Three charges, L = 1 with even parity: a moment bootstrap for the energy, and which identities to add

Particles 1, 2 and 3 move with masses 1, 1 and 1 and charges −1, −1 and 4, and their centre of mass is at rest. The distances of 1 and 2 from 3 are a and b, and from each other u. Throughout, ∇² stands for Σ∇ᵢ²/mᵢ and ∇f·∇g for Σ∇ᵢf·∇ᵢg/mᵢ, summed over the moving particles. E is the lowest level with orbital angular momentum 1 and even parity. In units with ħ = 1, in which the Coulomb energy of unit charges at unit distance is 1,
  H = −∇²/2 + V, with V = −4/a − 4/b + 1/u.
A large variational calculation gives E ≈ −1.75237 (computed), and the continuum for this symmetry starts at −1 (the symmetry rules out s orbitals). The task is to prove a lower bound without a basis set.

Use Hylleraas's coordinates s = a + b, t = a − b and u. Let p = ab, and let c = (a² + b² − u²)/(2ab) be the cosine of the angle at 3. So V = 1/u − 4s/p, and the configurations are |t| ≤ u ≤ s. The Cartesian coordinates x₁, y₁, x₂, y₂ are measured from 3. The lowest state with angular momentum 0 about the z axis is unique and has no nodes beyond those that its symmetry forces, so it is χ times a function of s, t and u that is even in t, where χ = x₁y₂ − y₁x₂. As ∇²χ = 0, ∇²(χf) = χΔf, where Δf = ∇²f + 2∇χ·∇f/χ. Then
  |∇s|² = 4 + 2c, |∇t|² = 4 − 2c, |∇u|² = 2, ∇s·∇t = 0, ∇s·∇u = s(1 − c)/u, ∇t·∇u = t(1 + c)/u, Δs = 8s/p, Δt = −8t/p, Δu = 8/u.

Let ψ be the lowest state, ⟨X⟩ the mean of X with weight |ψ|², and g = ∇ ln(ψ/χ). For any function f, ⟨f(H − E)⟩ = 0, which after integrating by parts reads
  ⟨f|g|²/2 + f(V − E) − Δf/4⟩ = 0.
For any vector field Y, integrating by parts gives
  ⟨Y·g + div Y/2⟩ = 0,
where div includes the weight |χ|², so that div(h∇v) = ∇h·∇v + hΔv. Here Y and ∇f must stay bounded near the charges, have no jumps, and grow at most like a power, so that no boundary term is left. The bootstrap keeps a few of these identities, forgets that they come from a wave function, and allows any probability distribution of the configuration and of g that satisfies them. The bound is the lowest energy of any allowed distribution. An identity that this distribution already satisfies can't improve it alone. One that it violates may not either, if other distributions tie with it. To prove a bound, add the identities with multipliers, so that f and Y become sums, and κ multiplies the virial theorem, ⟨|g|²/2 − V′/2⟩ = 0, where V′ is the derivative of V with respect to a dilation, which multiplies each term by its degree in length. Completing the square in g gives
  ⟨f(V − E) − κV′/2 − Δf/4 + div Y/2 − |Y|²/(2(f + κ))⟩ ≤ 0, provided that f ≥ 0 and f + κ ≥ 0.
So if the function in these brackets is nowhere negative with E₀ in place of E, then (E − E₀)⟨f⟩ ≥ 0, and E ≥ E₀. “Proved” means that this was verified rigorously for all configurations by Bernstein subdivision. Proved bounds are rounded down, and the gaps and their percentages come from the bounds and E as printed. Limits are for ε → 0⁺, and a vanishing probability can still add to a mean that is large there. The distributions are rounded, so they meet even the kept identities only to within about 3% of their terms.

Each round scans a list of 25 simple identities for single additions, taking each f with its matching Y. It also looks for groups, by adding all the identities up to some degree and, if they gain, dropping the least useful in turn. It sets aside additions that gain too little, are numerically doubtful, or would bring more than 8 new identities or 20 in all. Of the rest it keeps the one with the largest estimate of ln(old gap/new gap)/(n + 1), even if another has a better bound. Here n is the number of identities added, and the gap is to the computed E. Any other additions shown are picked afterwards, and only if their bounds are worse and don't nearly tie. The tests on the distributions also come afterwards, and play no part in the choice.

Start with (1) and (2):
  (1) f = 1: ⟨|g|²⟩/2 + ⟨1/u⟩ − 4⟨s/p⟩ − E = 0.
  (2) Y = ∇s: ⟨∇s·g⟩ + 4⟨s/p⟩ = 0.
With f = 1 and Y = ∇s, E ≥ −3 is proved, which leaves a gap of 1.2 to the computed E.
The allowed distribution with the lowest energy is about this one (computed), which no wave function has:
  probability 1 at s = 2/ε, t = 1/ε, u = 1/ε (both far away, in line on the same side of 3), with g = −∇s
  probability 0.75ε at s = 5 + ε, t = 5, u = 5 (particle 2 at 3, in line on the same side of 3), with g = −∇s

Round 1. Some of the candidate identities, tested on this distribution with E = −3:
  (3) f = u: ⟨u|g|²⟩/2 − 2⟨1/u⟩ + 1 − 4⟨su/p⟩ − E⟨u⟩ = 0.
    Here the left side tends to +∞.
  (4) Y = u∇s: ⟨u∇s·g⟩ + ⟨s(1 − c)/u⟩/2 + 4⟨su/p⟩ = 0.
    Here the left side tends to −∞.
  (5) Y = u∇u: ⟨u∇u·g⟩ + 5 = 0.
    Here the left side is 0 + 5.00 ≈ 5.00.
  (6) Y = t∇t: ⟨t∇t·g⟩ + 2 − 4⟨t²/p⟩ − ⟨c⟩ = 0.
    Here the left side is 0 + 2.0 − 35.3 − 1.0 ≈ −34.3.
  (7) The virial theorem, from ⟨[H, G]⟩ = 0 for the generator G of dilations: ⟨|g|²⟩/2 + ⟨1/u⟩/2 − 2⟨s/p⟩ = 0.
    Here the left side is 3.00 + 0 − 3.00 ≈ 0.00.
  (8) Y = ∇u: ⟨∇u·g⟩ + 4⟨1/u⟩ = 0.
    Here the left side is 0 + 0 ≈ 0.00.
Adding identities to those kept so far would give (computed):
  (3), (4), (5) and (6): E ≥ −1.82
  (7): no gain (meaning under about 1% of what is left to gain)
  (8): no gain
Keep (3), (4), (5) and (6). Leaving one of them out would give, for example (computed):
  (3), (4) and (6) alone: E ≥ −2.24
With f = 1 + 0.46u and Y = (1.02 + 0.31u)∇s − 0.15t∇t + 0.254u∇u, E ≥ −1.823 is proved, which leaves a gap of 0.071.

Round 2. Some of the candidate identities:
  (9) f = t²: ⟨t²|g|²⟩/2 + ⟨c − 2⟩ + ⟨t²/u⟩ + 4⟨t²/p⟩ − 4⟨st²/p⟩ − E⟨t²⟩ = 0.
  (10) Y = t²∇s: ⟨t²∇s·g⟩ + 4⟨st²/p⟩ = 0.
  (11) f = s: ⟨s|g|²⟩/2 + ⟨s/u⟩ − 2⟨s/p⟩ − 4⟨s²/p⟩ − E⟨s⟩ = 0.
  (12) Y = s∇s: ⟨s∇s·g⟩ + 2 + 4⟨s²/p⟩ + ⟨c⟩ = 0.
  (13) Y = s∇u: ⟨s∇u·g⟩ + ⟨s(9 − c)/u⟩/2 = 0.
  (14) f = u²: ⟨u²|g|²⟩/2 − 5 + ⟨u⟩ − 4⟨su²/p⟩ − E⟨u²⟩ = 0.
  (15) Y = u²∇s: ⟨u²∇s·g⟩ + ⟨s(1 − c)⟩ + 4⟨su²/p⟩ = 0.
Adding identities to those kept so far would give (computed):
  (8): E ≥ −1.818
  (9) and (10): no gain
  (7), (11), (12) and (13): E ≥ −1.780
  (14) and (15): no gain
  (7): E ≥ −1.817
Keep (7), (11), (12) and (13). Leaving one of them out would give, for example (computed):
  (7), (11) and (12) alone: E ≥ −1.796
  (11), (12) and (13) alone: E ≥ −1.795
With f = 1 + 1.451s + 0.998u, Y = (3.04 + 1.1s + 0.72u)∇s − 0.63t∇t + (1.6u − 0.34s)∇u and κ = 2, E ≥ −1.781 is proved, which leaves a gap of 0.029.

Round 3. Some of the candidate identities:
  (16) Y = t²∇u: ⟨t²∇u·g⟩ + ⟨t²(5 + c)/u⟩ = 0.
  (17) f = s²: ⟨s²|g|²⟩/2 − 2 + ⟨s²/u⟩ − 4⟨s²/p⟩ − ⟨c⟩ − 4⟨s³/p⟩ − E⟨s²⟩ = 0.
  (18) Y = s²∇s: ⟨s²∇s·g⟩ + 2⟨s(2 + c)⟩ + 4⟨s³/p⟩ = 0.
  (19) f = su: ⟨su|g|²⟩/2 + ⟨s(c − 5)/u⟩/2 + ⟨s⟩ − 2⟨su/p⟩ − 4⟨s²u/p⟩ − E⟨su⟩ = 0.
  (20) Y = su∇s: ⟨su∇s·g⟩ + ⟨s²(1 − c)/u⟩/2 + ⟨u(2 + c)⟩ + 4⟨s²u/p⟩ = 0.
  (21) Y = st∇t: ⟨st∇t·g⟩ + ⟨s(2 − c)⟩ − 4⟨st²/p⟩ = 0.
Adding identities to those kept so far would give (computed):
  (14) and (15): no gain
  (17) and (18): no gain
  (19) and (20): no gain
  (8): E ≥ −1.7792
  (8), (9), (10), (16), (17) and (21): E ≥ −1.7612
Keep (8), (9), (10), (16), (17) and (21). Leaving one of them out would give, for example (computed):
  (8), (9), (10), (16) and (17) alone: E ≥ −1.7743
  (8), (9), (10), (17) and (21) alone: E ≥ −1.7637
With f = 1 + 1.286s + 0.297u + 0.0035s² + 0.06948t², Y = (2.459 + 1.07s + 0.126u + 0.055t²)∇s + (−0.32t − 0.018st)∇t + (−0.3 − 0.2s + 1.114u + 0.035t²)∇u and κ = 1.6, E ≥ −1.7615 is proved, which leaves a gap of 0.0091.

Round 4. Some of the candidate identities:
  (22) Y = su∇u: ⟨su∇u·g⟩ + ⟨s(11 − c)⟩/2 = 0.
  (23) Y = s²∇u: ⟨s²∇u·g⟩ + ⟨s²(5 − c)/u⟩ = 0.
  (24) Y = u²∇u: ⟨u²∇u·g⟩ + 6⟨u⟩ = 0.
Adding identities to those kept so far would give (computed):
  (18): no gain
  (23): E ≥ −1.7597
  (22): E ≥ −1.7611
  (24): no gain
  (19), (20) and (22): E ≥ −1.7577
Keep (19), (20) and (22). Leaving one of them out would give, for example (computed):
  (19) and (22) alone: E ≥ −1.7610
  (19) and (20) alone: E ≥ −1.7597
With f = 1 + 1.542s + 0.099u + 0.002s² + 0.135su + 0.077t², Y = (2.997 + 1.37s − 0.055u + 0.09su + 0.071t²)∇s + (−0.311t − 0.054st)∇t + (−0.5 − 0.23s + 1.124u + 0.08su + 0.025t²)∇u and κ = 2.4, E ≥ −1.7579 is proved, which leaves a gap of 0.0055.
One more round was tried, but did not end in a better proved bound.

With 19 identities, the gap is 0.44% of the first one, and 0.74% of the binding energy.